The curvature of the energy in N for the Bose–Hubbard model on the complete graph of five sites

The bonds ⟨ij⟩ are 1–2, 1–3, 1–4, 1–5, 2–3, 2–4, 2–5, 3–4, 3–5, 4–5. N bosons have H = −Σ t(bᵢ†bⱼ + bⱼ†bᵢ) + Σ U nᵢ(nᵢ − 1)/2. With E(N) the lowest eigenvalue, is G = E(N + 1) + E(N − 1) − 2E(N) positive?
  N = 4; t = 1; U = −2

Bounds are rounded outwards (lower ones down, upper ones up). Percentages come from the rounded numbers as printed.

Take N = 3. Use the symmetric wavefunction ψ of the N positions, labelled by the sites' occupations. A hop from a site with n bosons then carries a factor n. No off-diagonal element is positive, so by Perron–Frobenius some ground state is nonnegative and has every symmetry. Up to the site permutations (1 2 3 4 5) and (1 2), the amplitudes (with their weights) are ψ₁ on 30000 (5), ψ₂ on 21000 (60), ψ₃ on 11100 (60). The weight w counts the configurations that share an amplitude, times N!/Π nᵢ!. H is symmetric for the squared norm Σ wψ², and ⟨H⟩ = Σ wψ(Hψ)/Σ wψ². On the amplitudes, H acts as
  (Hψ)₁ = −6ψ₁ − 12ψ₂
  (Hψ)₂ = −ψ₁ − 7ψ₂ − 6ψ₃
  (Hψ)₃ = −6ψ₂ − 6ψ₃
For any positive ψ, the lowest level is a weighted average of the entry-by-entry ratios Hψ/ψ, as the overlap of ψ with that nonnegative ground state shows. So the least ratio is a lower bound (Barta), while ⟨H⟩ is an upper bound. ψ = (34, 21, 17) gives Hψ = (−456, −283, −228), with ratios of about −13.41, −13.48, −13.41. The least gives E(3) ≥ −283/21 ≥ −13.4762, and ⟨H⟩ = (−77520 − 356580 − 232560)/(5780 + 26460 + 17340) ≤ −13.4461.

Take N = 4. The amplitudes (with their weights) are ψ₁ on 40000 (5), ψ₂ on 31000 (80), ψ₃ on 22000 (60), ψ₄ on 21100 (360), ψ₅ on 11110 (120). Now
  (Hψ)₁ = −12ψ₁ − 16ψ₂
  (Hψ)₂ = −ψ₁ − 9ψ₂ − 3ψ₃ − 9ψ₄
  (Hψ)₃ = −4ψ₂ − 4ψ₃ − 12ψ₄
  (Hψ)₄ = −2ψ₂ − 2ψ₃ − 10ψ₄ − 4ψ₅
  (Hψ)₅ = −12ψ₄ − 4ψ₅
ψ = (38, 17, 13, 10, 8) gives Hψ = (−728, −320, −240, −192, −152), with ratios of about −19.16, −18.82, −18.46, −19.2, −19. The least gives E(4) ≥ −96/5 = −19.2, and ⟨H⟩ = (−138320 − 435200 − 187200 − 691200 − 145920)/(7220 + 23120 + 10140 + 36000 + 7680) ≤ −18.9857.

Take N = 5. The amplitudes (with their weights) are ψ₁ on 50000 (5), ψ₂ on 41000 (100), ψ₃ on 32000 (200), ψ₄ on 31100 (600), ψ₅ on 22100 (900), ψ₆ on 21110 (1200), ψ₇ on 11111 (120). Now
  (Hψ)₁ = −20ψ₁ − 20ψ₂
  (Hψ)₂ = −ψ₁ − 15ψ₂ − 4ψ₃ − 12ψ₄
  (Hψ)₃ = −2ψ₂ − 11ψ₃ − 6ψ₄ − 9ψ₅
  (Hψ)₄ = −2ψ₂ − 2ψ₃ − 10ψ₄ − 6ψ₅ − 6ψ₆
  (Hψ)₅ = −2ψ₃ − 4ψ₄ − 10ψ₅ − 8ψ₆
  (Hψ)₆ = −3ψ₄ − 6ψ₅ − 11ψ₆ − 2ψ₇
  (Hψ)₇ = −20ψ₆
ψ = (37, 11, 6, 5, 4, 3, 3) gives Hψ = (−960, −286, −154, −126, −96, −78, −60), with ratios of about −25.95, −26, −25.67, −25.2, −24, −26, −20. The least gives E(5) ≥ −26, and ⟨H⟩ = (−177600 − 314600 − 184800 − 378000 − 345600 − 280800 − 21600)/(6845 + 12100 + 7200 + 15000 + 14400 + 10800 + 1080) ≤ −25.2576.

Hence G ≥ −26 − 13.4762 − 2·(−18.9857) = −1.5048 and G ≤ −25.2576 − 13.4461 − 2·(−19.2) = −0.3037, a range of 149% of the uncertified numerical value −0.808. So G < 0, and N = 4 minimizes E − μN at no chemical potential μ.